Error bounds on the dipole moment μ_z of HBeNC

HBeNC is linear, in the order H–Be–N–C along z. It has Be–H = 1.32 Å, Be–N = 1.53 Å and N–C = 1.18 Å. Ĥ is the Coulomb Hamiltonian of 8 electrons (10 more are frozen) in 9 orbitals: 1π⁴ 6σ² 7σ² of Hartree–Fock (RHF) in cc-pVDZ, and the lowest 5 of the 7 virtual combinations closest to the ANO-RCC-MB space. Its rounded integrals define a finite-basis problem, not the continuum one. Energies are in mEh, with totals counted from E(RHF) = −107.559 Eh. The Fock levels are 1π −506 (67% on N), 6σ −492 (47% on H), 7σ −480 (80% on C), 2π 101 (80% on Be), 8σ 296 (67% on Be) and 3π 318 (52% on C). Percentages are uncertified weights of orbitals on atoms and, below, of vectors in excitations i → a of the RHF determinant (only the largest are listed).

ψ is the lowest of 1386 ¹A₁ states (in C₂v), and A is the dipole moment μ_z, Σqz over all charges q, about the centre of nuclear charge (in D). Operators are projected on these states. Enclose ⟨A⟩ in ψ from the means E, a and standard deviations σ, Δ of Ĥ, A in trial states φ: the normalized Møller–Plesset wavefunctions through a given order. A sharp floor under the second level may be used. Bounds are rounded outwards. Widths are taken from the printed bounds; other table entries, intermediate steps and diagnostics use unrounded values.

As an exception, ratios quoted in the text come from the printed numbers. Bounds on sin θ and the margin after ± are rounded up, and the worst-case cos θ down.

The one-electron matrix of A has the rounded eigenvalues −7.6, −6.2 (×2), −0.5 (×2), 5.9, 7.1 (×2), 12.5, and the frozen electrons add −3.5. Filling the unrounded ones from either end with 4 pairs gives A₋ = −45 ≤ A ≤ A₊ = 62. Shell by shell, RHF gives −3.462 (frozen electrons) − 4×1.788 (1π) + 2×9.331 (6σ) − 2×4.965 (7σ) ≈ −1.88. The determinant's Δ² = 4×2.44² (1π → 2π) + 4×1.64² (1π → 3π) + 2×1.61² (7σ → 8σ) + 2×1.44² (6σ → 8σ) ≈ 6.6², and its σ² = 294² is 68% 1π² → 3π², 9.8% 1π² → 2π 3π and 5.8% 1π² → 2π². The second ¹A₁ level (79% 1π → 2π), rounded down, is β = 238. A verified Cholesky factorization of Ĥ − β plus a rank-one term proves that only ψ lies below it (this step needs the whole matrix, and is not timed below).

Write ψ = φ cos θ + χ sin θ, with χ ⊥ φ. Any admixture of levels above β adds to the spread of φ's energy, so (Temple, Eckart) tan θ ≤ σ/(β − E), which for order 1 is 108.5/(238 + 62.4): at worst, sin θ = 0.340 and cos θ = 0.9404. If B ⪰ 0 has mean b in φ, Cauchy–Schwarz gives ⟨B⟩ ≥ ⟨ψ|B|φ⟩²/b ≥ (b cos θ − Δ sin θ)²/b for a positive bracket (Weinhold). Here a = −2.0 and Δ = 5.982. For B = A + 45 the bracket is 43.0×0.9404 − 5.982×0.340 = 38.4, so ⟨A⟩ ≥ −45 + 38.4²/43.0 ≈ −11. For B = 62 − A the bracket is 64.0×0.9404 − 5.982×0.340 = 58.2, so ⟨A⟩ ≤ 62 − 58.2²/64.0 ≈ 10. Without Δ, the bound a ± (A₊ − A₋) sin θ = −2.0 ± 36.4 is 3.5 times as wide.

The same steps for each trial state, with the milliseconds taken to find it, give:
φ | dimension | ms | E | σ | a | Δ | sin θ ≤ | lower | upper
RHF | 1 | <0.1 | 0.0 | 294 | −1.9 | 6.62 | 0.777 | −34 | 43
order 1 | 68 | 2 | −62.4 | 109 | −2.0 | 5.98 | 0.340 | −11 | 10
order 2 | 726 | 5 | −70.0 | 38.0 | −2.4 | 5.90 | 0.123 | −4.5 | 0.1
order 3 | 1339 | 7 | −71.1 | 17.9 | −2.4 | 5.85 | 0.0578 | −3.3 | −1.5
order 4 | 1386 | 9 | −71.3 | 8.76 | −2.45 | 5.85 | 0.0284 | −2.82 | −2.06
order 6 | 1386 | 14 | −71.4 | 2.55 | −2.44 | 5.85 | 0.00826 | −2.55 | −2.34
order 8 | 1386 | 18 | −71.4 | 0.903 | −2.439 | 5.86 | 0.00292 | −2.474 | −2.404

The RHF value, −1.8822, is first excluded by order 4, and order 8 proves that correlation in this space lowers ⟨A⟩ by 0.521 to 0.592 D. ⟨A⟩ is negative, as order 3 is the first to prove, so that the C end is the negative one. The width at order 8 is 13% of 0.555, the distance from RHF's −1.882 to the uncertified true −2.437.

Diagonalization (uncertified) gives E₀ = −71.38 and ⟨A⟩ = −2.4373, and locates the slack. For some of the trial states, the table compares the bound on sin θ that an exact E₀ would allow with the true value, and then shows what the error χ is made of and how much it changes ⟨A⟩:
φ | E − E₀ | Eckart's √((E − E₀)/(β − E₀)) | true sin θ | χ | unsigned cosine of χ and (A − a)φ | linear term, sin 2θ ⟨χ, Aφ⟩ | ⟨A⟩ − a
order 1 | 9.0 | 0.18 | 0.096 | 47% doubles | 0.39 | −0.45 | −0.43
order 2 | 1.4 | 0.067 | 0.039 | 58% doubles | 0.098 | −0.046 | −0.043
order 3 | 0.29 | 0.031 | 0.018 | 46% doubles | 0.037 | −0.0080 | −0.0071
order 4 | 0.074 | 0.016 | 0.0094 | 42% doubles | 0.13 | 0.015 | 0.015
order 6 | 0.0060 | 0.0044 | 0.0027 | 38% doubles | 0.21 | 0.0068 | 0.0069

At order 2, the bound on sin θ is 3.2 times the truth: it allows for an error only 309 above E₀, while the root-mean-square excitation is 966. For order 2, (A − a)φ is 91% singles and χ mainly doubles, and taking the two as parallel overstates the linear term 10-fold.

With order 8's sin θ ≤ 0.00292, other observables are bounded too:
observable | range | RHF | a | Δ | lower | upper
quadrupole moment Θ_zz, ½Σq(3z² − r²) over all charges q, about the centre of nuclear charge (in ea₀²) | [−32.7, 41.3] | −5.48 | −5.40 | 10.3 | −5.47 | −5.34
spatial extent, Σr² over the 8 active electrons, about the centre of nuclear charge (in a₀²) | [45, 148] | 93.7 | 93.80 | 8.74 | 93.74 | 93.86

Varying N–C, with new orbitals, order 8 gives:
N–C | β − E | σ | sin θ ≤ | range | a | Δ | lower | upper
1.00 Å | 390 | 0.603 | 0.00155 | [−43, 61] | −3.149 | 5.40 | −3.166 | −3.131
1.18 Å | 309 | 0.903 | 0.00292 | [−45, 62] | −2.439 | 5.86 | −2.474 | −2.404
1.40 Å | 213 | 1.30 | 0.00610 | [−48, 61] | −1.55 | 6.40 | −1.64 | −1.47
1.60 Å | 137 | 122 | 0.666 | [−52, 56] | −1 | 7.10 | −31 | 31
1.90 Å | −3199 | 1520 | no bound | – | – | – | – | –